A particle in a polyomino of 22 squares

· · · · · A B · ·
· · C · · D E F G
· · H I J K L · ·
· · M N O P Q · ·
R S T U · · · · ·
V · · · · · · · ·

A to V are unit squares. Bound the lowest eigenvalue λ of the continuum −∇² in the lettered region, with ψ = 0 on its walls. Is the five-point finite-difference eigenvalue a bound here?

Bounds are rounded outwards (lower ones down, upper ones up). Gaps and percentages come from the printed bounds.

Enlarging the region lowers λ, so the enclosing 9×6 box gives λ ≥ π²(1/81 + 1/36) ≥ 0.3960. Rounding it into a disc of the same area 22 also lowers it (Faber–Krahn), so λ ≥ 2.4048²π/22 ≥ 0.8258. Along a wall-to-wall chord of length ℓ, the kinetic energy is at least π²/ℓ² per unit probability. Summed over the axis-parallel chords through a point, 1/ℓ² is 1/25 + 1/16 = 41/400 in H, K, L, M, P and Q; 1/16 + 1/16 = 1/8 in D, E and T; 1/25 + 1/9 = 34/225 in I and N; 1/16 + 1/9 = 25/144 in U; 1/25 + 1/4 = 29/100 in J and O; 1/16 + 1/4 = 5/16 in A, B and R; and no less in C, F, G, S and V. So λ ≥ 41π²/400 ≥ 1.011.

The inscribed 5×2 rectangle HIJKLMNOPQ gives λ ≤ 29π²/100 ≤ 2.863. A better trial state mixes the normalized ground states of three rectangles, each extended by zero: u₁ on HIJKLMNOPQ (5×2, level 2.863), u₂ on ABDEKLPQ (2×4, level 3.085) and u₃ on HIMNTU (2×3, level 3.565). Where they overlap, (∫uᵢuⱼ, ∫∇uᵢ·∇uⱼ) is (0.273, 0.277) for u₁u₂; (0.369, 0.551) for u₁u₃. These are rounded to the safe side, and ψ = 10u₁ + 7u₂ + 3u₃ has ∫ψ² ≥ 218.36 and ∫|∇ψ|² ≤ 541.39, so λ ≤ 2.480.

Hersch's method gives each shared edge its own number p, and adds p∫ψ² over that edge to the energy on one side and −p∫ψ² on the other, which changes nothing in total. Each square then separates into intervals with these Robin coefficients at their ends (∞ at walls), and λ is at least the lowest square's level. The table gives each interval's two coefficients and its ground state, with rounded constants and coordinates measured within the square, and adds up the exact levels, each rounded down.

square | x ends: ground state | y ends: ground state | level ≥
A | (∞, −0.29): sin(1.36x) | (−0.93, ∞): sin(0.455(1−y)) | 1.851 + 0.207 = 2.058
B | (0.29, ∞): sin(1.74(1−x)) | (−1.3, ∞): sinh(0.978(1−y)) | 3.014 − 0.956 = 2.058
C | (∞, ∞): sin(πx) | (−2.81, ∞): sinh(2.79(1−y)) | 9.869 − 7.778 = 2.091
D | (∞, 0.17): sin(1.67x) | (−0.88, 0.93): sinh(0.870(1−y) + 1.7) | 2.795 − 0.757 = 2.038
E | (−0.17, 2.79): sin(1.05(1−x) + 0.36) | (0.04, 1.3): cos(0.971y − 0.041) | 1.103 + 0.942 = 2.045
F | (−2.79, 2.81): sinh(2.79(1−x) + 2.8) | (∞, ∞): sin(πy) | −7.784 + 9.869 = 2.085
G | (−2.81, ∞): sinh(2.79(1−x)) | (∞, ∞): sin(πy) | −7.778 + 9.869 = 2.091
H | (∞, −0.49): sin(1.18x) | (−0.42, 2.81): sin(0.812(1−y) + 0.28) | 1.382 + 0.659 = 2.041
I | (0.49, −0.16): cos(0.476x − 0.80) | (−0.3, ∞): sin(1.35(1−y)) | 0.226 + 1.829 = 2.055
J | (0.16, −0.55): cosh(0.739x + 0.22) | (0.06, ∞): sin(1.61(1−y)) | −0.547 + 2.585 = 2.038
K | (0.55, 0.4): cos(0.936x − 0.53) | (0.45, 0.88): cos(1.08y − 0.40) | 0.875 + 1.164 = 2.039
L | (−0.4, ∞): sin(1.26(1−x)) | (0.6, −0.04): cos(0.670y − 0.73) | 1.598 + 0.449 = 2.047
M | (∞, −0.54): sin(1.12x) | (0.42, 0.42): cos(0.886y − 0.44) | 1.259 + 0.784 = 2.043
N | (0.54, 0.26): cos(0.857x − 0.56) | (1.4, 0.3): cos(1.14y − 0.89) | 0.734 + 1.306 = 2.040
O | (−0.26, −0.02): cosh(0.550(1−x) − 0.036) | (∞, −0.06): sin(1.53y) | −0.303 + 2.345 = 2.042
P | (0.02, 0.66): cos(0.749x − 0.027) | (∞, −0.45): sin(1.22y) | 0.561 + 1.479 = 2.040
Q | (−0.66, ∞): sin(0.976(1−x)) | (∞, −0.6): sin(1.05y) | 0.953 + 1.108 = 2.061
R | (∞, −2.04): sinh(1.96x) | (2.81, ∞): sin(2.43(1−y)) | −3.845 + 5.899 = 2.054
S | (2.04, −2.79): cosh(2.79x + 0.93) | (∞, ∞): sin(πy) | −7.803 + 9.869 = 2.066
T | (2.79, −0.5): sin(0.707x + 0.25) | (∞, −0.42): sin(1.25y) | 0.499 + 1.551 = 2.050
U | (0.5, ∞): sin(1.84(1−x)) | (∞, −1.4): sinh(1.14y) | 3.373 − 1.301 = 2.072
V | (∞, ∞): sin(πx) | (∞, −2.81): sinh(2.79y) | 9.869 − 7.778 = 2.091

Hence λ ≥ 2.038, set by D and J. Subdividing tightens this. Each row below uses the optimal p on its grid for the lower bound, and Rayleigh–Ritz with piecewise biquadratic functions for the upper one. Graded parts grow as 1:3:5:… from both ends.

parts per side | numbers p | functions | lower | upper | gap/upper | time
1 | 28 | 57 | 2.044 | 2.249 | 9.1% | 8 ms
2 equal | 144 | 289 | 2.126 | 2.226 | 4.5% | 30 ms
4 equal | 640 | 1281 | 2.173 | 2.219 | 2.1% | 60 ms
8 equal | 2688 | 5377 | 2.196 | 2.216 | 0.90% | 0.3 s
8 graded | 2688 | 5377 | 2.203 | 2.214 | 0.50% | 0.3 s
16 graded | 11008 | 22017 | 2.2107 | 2.2137 | 0.14% | 1.7 s

The certificate's 2.038 closes 85% of the gap between the chords' 1.011 and the upper bound 2.2137.

On a box, the five-point Laplacian always underestimates λ. On this region it gives, in floating point:

spacing | inner points | eigenvalue | verdict
1/2 | 57 | 2.2561 | too high
1/3 | 151 | 2.2520 | too high
1/4 | 289 | 2.2446 | too high
1/6 | 697 | 2.2347 | too high
1/8 | 1281 | 2.2291 | too high
1/12 | 2977 | 2.2233 | too high
1/16 | 5377 | 2.2205 | too high
1/24 | 12289 | 2.2178 | too high

So it is not a lower bound here.